Diamagnetism and the Landau bound combined

(a) A particle in the plane has H = Π² + V, where Π = p − A and ħ = 2m = 1. The field curl A is B = 3r² + 1, and V = r/2. Enclose its lowest energy E₀ over all angular momenta.
(b) As in (a), with B = 3r² + 2.

Bounds are rounded outwards (lower ones down, upper ones up). Gaps and percentages come from the rounded numbers as printed.

(a) As [Π₁, Π₂] = iB, Π² − B is a square. By the diamagnetic inequality also Π² ≥ div W − W² for any radial field W, with div W = W′ + W/r. Mixing them in shares θ and 1 − θ gives H ≥ U = V + θB + (1 − θ)(div W − W²).

θ = 1 has U = 3r² + r/2 + 1, and so E₀ ≥ 1.

θ = 0 with W = 1/2 has
  U = r/2 + (1/(2r) − 1/4) = r/2 − 1/4 + 1/(2r)
  r(U − 3/4) = r²/2 − r + 1/2 = (1/2)(r − 1)² ≥ 0
so E₀ ≥ 3/4 = 0.75.

θ = 2/3 with W = 12r/5 + 1/5 has
  U = r/2 + (2/3)(3r² + 1) + (1/3)(−144r²/25 − 24r/25 + 119/25 + 1/(5r)) = 2r²/25 + 9r/50 + 169/75 + 1/(15r)
  r(U − 187/75) = 2r³/25 + 9r²/50 − 6r/25 + 1/15 = (r − 1/2)²(2r/25 + 13/50) + 1/600 ≥ 0
so E₀ ≥ 187/75 > 2.49.

Upper bound. Take A azimuthal, of size 3r³/4 + r/2. Radial states see the potential 9r⁶/16 + 3r⁴/4 + r²/4 + r/2. The state ψ = e^(−a²r²/2) has ⟨rⁿ⁺²⟩/⟨rⁿ⟩ = (n + 2)/(2a²) and ⟨r⟩ = √π/(2a), and kinetic energy a². So ⟨H⟩ = a² + 27/(8a⁶) + 3/(2a⁴) + 1/(4a²) + √π/(4a), which has a minimum near a = 1.44, and a = 3/2 gives E₀ ≤ 9/4 + 8/27 + 8/27 + 1/9 + √π/6 = 319/108 + √π/6 < 3.25.

So 2.49 ≤ E₀ ≤ 3.25, a gap of 27% of ⟨Π²⟩ (2.84). Numerically (uncertified) E₀ ≈ 3.156. On the same scale the lower bounds 1.00, 0.75 and 2.49 miss it by 76%, 85% and 23%, and the upper by 3.3%.

(b) θ = 1 has U = 3r² + r/2 + 2, and so E₀ ≥ 2.

θ = 0 with W = 1/2 has
  U = r/2 + (1/(2r) − 1/4) = r/2 − 1/4 + 1/(2r)
  r(U − 3/4) = r²/2 − r + 1/2 = (1/2)(r − 1)² ≥ 0
so E₀ ≥ 3/4 = 0.75.

θ = 3/4 with W = 3r + 1/4 has
  U = r/2 + (3/4)(3r² + 2) + (1/4)(−9r² − 3r/2 + 95/16 + 1/(4r)) = r/8 + 191/64 + 1/(16r)
  r(U − 25/8) = r²/8 − 9r/64 + 1/16 = (1/8)(r − 9/16)² + 47/2048 ≥ 0
so E₀ ≥ 25/8 > 3.12.

Upper bound. Take A azimuthal, of size 3r³/4 + r. Radial states see the potential 9r⁶/16 + 3r⁴/2 + r² + r/2. The state ψ = e^(−a²r²/2) has ⟨rⁿ⁺²⟩/⟨rⁿ⟩ = (n + 2)/(2a²) and ⟨r⟩ = √π/(2a), and kinetic energy a². So ⟨H⟩ = a² + 27/(8a⁶) + 3/a⁴ + 1/a² + √π/(4a), which has a minimum near a = 1.54, and a = 3/2 gives E₀ ≤ 9/4 + 8/27 + 16/27 + 4/9 + √π/6 = 43/12 + √π/6 < 3.88.

So 3.12 ≤ E₀ ≤ 3.88, a gap of 22% of ⟨Π²⟩ (3.52). Numerically (uncertified) E₀ ≈ 3.814. On the same scale the lower bounds 2.00, 0.75 and 3.12 miss it by 52%, 87% and 20%, and the upper by 1.9%.